An acceptor in a spherical valence band without spin–orbit coupling under uniaxial strain

The Luttinger parameters are γ₁ = 1 and γ₂ = γ₃ = 0.2. With spin-1 matrices J, in effective atomic units, H = 0.9p² − 0.6(p·J)² − 0.25J_z² − 1/r. Enclose E, the lowest level with F_z = L_z + J_z = 1 and even parity, in the 3D continuum.

Bounds are rounded outwards (lower ones down, upper ones up). Gaps and percentages come from the printed numbers.

The bands' inverse masses are 0.6 and 1.8. At p = 0 the states J_z = 1, 0, −1 have energies −0.25, 0 and −0.25, so the lowest edge is E₀ = −0.25. The kinetic energy is ½p·Gp for a 9×9 matrix G, whose symmetric choice has eigenvalues 0 (×3), 1.2 (×5) and 3. The momenta commute, so 0.6iε_abc J_c can be added to G_ab for free, which makes them 0.6 (×8) and 4.2.

The kinetic energy is at least 0.3p², and the sector's lowest Coulomb level has n = 1, so E ≥ −1/(2·0.6·1²) − 0.25 ≥ −1.0834. From above, the trial function e^(−λr) with nℓ, m, spin = 1s, 0, 1 has ⟨H⟩ = 0.5λ² − λ − 0.25, and λ = 1 gives E ≤ −0.75.

To prove E ≥ ε, show that H − ε has no negative eigenvalue. For a share t of the kinetic energy, write H − ε = [t(p² + λ²)/2 − 1/r] + W. The bracket is diagonal in the Sturmians, which are Coulomb functions with the common exponent λ and ⟨1/r⟩ = 1. Its entries are tλn − 1, with n = radial nodes + ℓ + 1, so only the first few are negative. W is a sum of squares ‖Xψ‖². Projecting each Xψ on a few Sturmians can only lower it, and leaves a finite matrix (Bazley–Fox).

Take t = 0.59, λ = 1.5 and ε = −0.9138, so that W = ½p·(G − 0.59)p + diag(0.00005, 0.25005, 0.00005). Drop the last term, which is positive. Let c₁ to c₁₀ be ψ's coefficients on (nℓ, m, spin) = (1s, 0, 1), (2s, 0, 1), (3s, 0, 1), (3d, 2, −1), (3d, 1, 0), (3d, 0, 1), (4s, 0, 1), (4d, 2, −1), (4d, 1, 0), (4d, 0, 1). The bracket is nonnegative on all others, and on these it gives
  −0.115c₁² + 0.77c₂² + 1.655c₃² + 1.655c₄² + 1.655c₅² + 1.655c₆² + 2.54c₇² + 2.54c₈² + 2.54c₉² + 2.54c₁₀².
Projected on n ≤ 3, the term in p·(G − t)p adds
  0.2768(c₁ + (√2/3)c₂ − (√3/3)c₃ + (80/41)c₄ − (40√2/41)c₅ + (40√6/123)c₆ − (1/3)c₇ + (40√6/123)c₈ − (40√3/123)c₉ + (40/123)c₁₀)²
  + 0.3075(c₂ − (√2/2)c₇ + (40√3/41)c₈ − (20√6/41)c₉ + (20√2/41)c₁₀)²
  + 0.03534(c₄ − 0.5270c₅ + 0.3043c₆ + (√6/6)c₈ − 0.2152c₉ + 0.1242c₁₀)²
  + 0.01235(c₅ − 0.1567c₆ + (√6/6)c₉ − 0.06399c₁₀)²
  + 0.009814(c₆ + (√6/6)c₁₀)²
  + 0.02945(c₈ − 0.5270c₉ + 0.3043c₁₀)²
  + 0.01030(c₉ − 0.1567c₁₀)²
  + 0.008179(c₁₀)².
The sum has the diagonal 0.162, 1.14, 1.75, 2.74, 2.20, 1.84, 2.72, 3.63, 3.09, 2.73. Eliminating c₁₀ down to c₁ gives the pivots 2.73, 3.05, 3.39, 2.65, 1.83, 2.12, 2.38, 1.70, 0.970, 0.012. With no negative pivots, E ≥ −0.9138.

Now every square is projected on n ≤ N + 1 and ℓ ≤ max ℓ + 1. The upper bound is Rayleigh–Ritz's on n ≤ N, with its own λ, and both are checked in interval arithmetic.
N | max ℓ | functions | λ | t | lower | upper | gap/binding | seconds, given λ
1 | 0 | 1 | 1.5 | 0.58 | −0.911 | −0.75 | 0.26 | 0.06
2 | 1 | 2 | 1.4 | 0.598 | −0.895 | −0.75 | 0.23 | 0.04
3 | 2 | 6 | 1.4 | 0.598 | −0.8860 | −0.8714 | 0.023 | 0.04
5 | 4 | 17 | 1.4 | 0.59 | −0.8820 | −0.8779 | 0.0065 | 0.05
7 | 5 | 31 | 1.4 | 0.59 | −0.8806 | −0.87888 | 0.0027 | 0.06
10 | 6 | 64 | 1.4 | 0.59 | −0.87983 | −0.87917 | 0.0010 | 0.07
14 | 7 | 104 | 1.4 | 0.59 | −0.87952 | −0.879261 | 4.1e-4 | 0.08
20 | 8 | 200 | 1.4 | 0.59 | −0.879375 | −0.879281 | 1.5e-4 | 0.1
28 | 10 | 358 | 1.4 | 0.59 | −0.879321 | −0.879284 | 5.9e-5 | 0.4
40 | 13 | 634 | 1.4 | 0.59 | −0.879299 | −0.879285 | 2.2e-5 | 1
The binding energy obeys 0.629285 ≤ E₀ − E ≤ 0.629299, and relative gaps use its lower end. The earlier lower bounds fall short of the best upper one by 32% (heaviest mass) and 5.5% (the worked projection).

Keeping only the lowest angular momenta, at N = 20 and the same λ, with t searched afresh:
max ℓ | its weight in ψ at N = 40 (uncertified) | lower | upper
0 | 0.9258 | −0.889 | −0.74
2 | 0.0741 | −0.879382 | −0.879214
4 | 4.4e-5 | −0.879375 | −0.879281
6 | 2.9e-8 | −0.879375 | −0.879281

The best Ritz function's moments (uncertified), with the first trial's in brackets, are ⟨1/r⟩ ≈ 1.27 (1.00), ⟨r⟩ ≈ 1.22 (1.50), ⟨p²⟩ ≈ 1.85 (1.00), ⟨J_z⟩ ≈ 0.883 (1.00) and ⟨J_z²⟩ ≈ 0.984 (1.00).

Other levels, bounded the same way:
sector | level | lower | upper | level − E ≥ | ≤
F_z = 0, even | 1 | −0.64923 | −0.64915 | 0.23005 | 0.23015
F_z = 1, odd | 1 | −0.42894 | −0.42893 | 0.45034 | 0.45037
F_z = 0, odd | 1 | −0.45834 | −0.45833 | 0.42094 | 0.42097

The sector's lowest level of H + gJ_z² is concave in g, and its slope is the mean ⟨J_z²⟩. So the chords between lower bounds at ±g and E ≤ −0.879285 enclose that mean.
g | lower at g | lower at −g | mean ≥ | ≤
0.07 | −0.810469 | −0.948240 | 0.9830 | 0.9851
0.007 | −0.872411 | −0.886188 | 0.9820 | 0.9862
0.0008 | −0.878512 | −0.880085 | 0.966 | 1.000